The one-dimensional exponential model of [Li–H–H]³⁺

Two electrons on a continuous line repel by w(r) = exp(−r/3), in atomic units. Fixed nuclei of charges 3, 1 and 1 at x = −4, 0 and 4 attract each with v(x) = −3 exp(−|x + 4|/3) − exp(−|x|/3) − exp(−|x − 4|/3). E is the lowest singlet, and E′ the second singlet. Nuclear repulsion is not included.

Bounds, including those on v, orbital energies and Onsager's cost, are rounded outwards (lower ones down, upper ones up). Tabulated gaps and the percentage recovered come from the printed numbers.

Cutting the line at ±11 with Neumann conditions can only lower E, and v ≥ −0.324 outside. With one or two electrons out there, their repulsion dropped and the rest bounded as below, the energy is at least −2.624 − 0.324 = −2.948 or −2 × 0.324 = −0.648. So a lower bound for |x| < 11 holds on the whole line, up to −2.948.

At the nuclei, v(−4) = −3 − exp(−4/3) − exp(−8/3) = −3.333, v(0) = −3 exp(−4/3) − 1 − exp(−4/3) = −2.054 and v(4) = −3 exp(−8/3) − exp(−4/3) − 1 = −1.472. Inside the cuts, orbitals 1 to 5 have energies of at least −2.624, −1.940, −1.632, −1.329, −1.150. Dropping w gives E ≥ −2 × 2.624 = −5.248.

Onsager: w is positive definite, so the two electrons with countercharges 1.4, 0.3 and 0 at −4, 0 and 4 have energy ≥ 0, self-terms included. In place of their repulsion, v becomes −1.6 exp(−|x + 4|/3) − 0.7 exp(−|x|/3) − exp(−|x − 4|/3), at a cost of ½(2 + 1.4² + 0.3² + 0²)w(0) + 0.42w(4) ≤ 2.136. The new levels inside the cuts give E ≥ −2 × 1.421 − 2.136 = −4.978, recovering 36% of w's effect (about 0.740).

A preliminary trial state gives E ≤ −4.5. Bazley's inequality w ≥ P[P(w + c)⁻¹P]⁻¹P − c holds for any projection P and shift c > 0. If P keeps the orbital products with energy under the cutoff −4.5 + c, all others stay at or above −4.5, and a finite matrix gives the bound. For the orbitals (1,1) alone, ⟨w⟩ ≈ 0.760 would become 1/1.076 − 0.2 ≈ 0.729 at c = 0.2. The cutoff −4.3 keeps (1,1) and (1,2), where 1/(w + 0.2) ≈ [[1.076, −0.073], [−0.073, 1.388]]. From unrounded entries and orbital energies, H becomes [[−4.5146, 0.0487], [0.0487, −4.0402]], which gives −4.520. The best trial state's main configurations in the first eight orbitals have these uncertified weights.
orbitals | energy | in that matrix's lowest state | in the best trial state
(1,1) | −2 × 2.624 = −5.248 | 0.9898 | 0.9731
(1,2) | −2.624 − 1.940 = −4.564 | 0.0102 | 0.0114
(1,3) | −2.624 − 1.632 = −4.256 | left out | 0.0062
(2,2) | −2 × 1.940 = −3.880 | left out | 0.0037
(1,4) | −2.624 − 1.329 = −3.953 | left out | 0.0028
(2,3) | −1.940 − 1.632 = −3.572 | left out | 0.0011
(1,5) | −2.624 − 1.150 = −3.774 | left out | 0.0009
all others | – | under 0.0005 | 0.0008

Rayleigh–Ritz with walls at ±11 gives upper bounds, and gaps are relative to w's effect, 0.740.
c | cutoff | Neumann states | lower | upper | gap | time
0.2 | −4.3 | 2 | −4.520 | −4.491 | 3.9% | 40 ms
0.7 | −3.8 | 5 | −4.5110 | −4.5036 | 1.0% | 40 ms
1.5 | −3 | 13 | −4.5092 | −4.5072 | 0.27% | 40 ms
3 | −1.5 | 52 | −4.50858 | −4.50807 | 0.069% | 40 ms
5 | 0.5 | 133 | −4.50845 | −4.50827 | 0.024% | 70 ms
10 | 5.5 | 336 | −4.508391 | −4.508353 | 0.0051% | 0.17 s
30 | 25.5 | 1127 | −4.5083789 | −4.5083729 | 0.00081% | 1.9 s
So −4.5083789 ≤ E ≤ −4.5083729. Even without w, the enclosures of the orbital energies would leave a gap of 1.8×10⁻⁶. The trial state has ⟨w⟩ ≈ 0.711 and largest natural occupations 1.988, 0.011, 0.001, under 0.001, with 1.90, 0.10 and under 0.01 electrons nearest to x = −4, 0 and 4.

The same method encloses the other state.
state | bound without w (inside the cuts) | main orbitals and weight | lower | upper | minus E
second singlet | −4.564 | (1,2), 66% | −4.0916070 | −4.0915989 | [0.4167659, 0.4167800]

Moving the three nuclei gives:
spacings | nuclear repulsion | that plus E | E′ − E
3, 3 | 4w(3) + 3w(6) = 1.8775 | [−3.02825, −3.02823] | [0.42552, 0.42557]
3.5, 3.5 | 4w(3.5) + 3w(7) = 1.5365 | [−3.14637, −3.14635] | [0.40910, 0.40914]
4, 4 | 4w(4) + 3w(8) = 1.26283891 | [−3.2455400, −3.2455339] | [0.4167659, 0.4167800]
4.5, 4.5 | 4w(4.5) + 3w(9) = 1.0419 | [−3.32981, −3.32979] | [0.44161, 0.44165]
5.5, 5.5 | 4w(5.5) + 3w(11) = 0.7162 | [−3.46168, −3.46163] | [0.51599, 0.51606]
The total falls at each step outwards.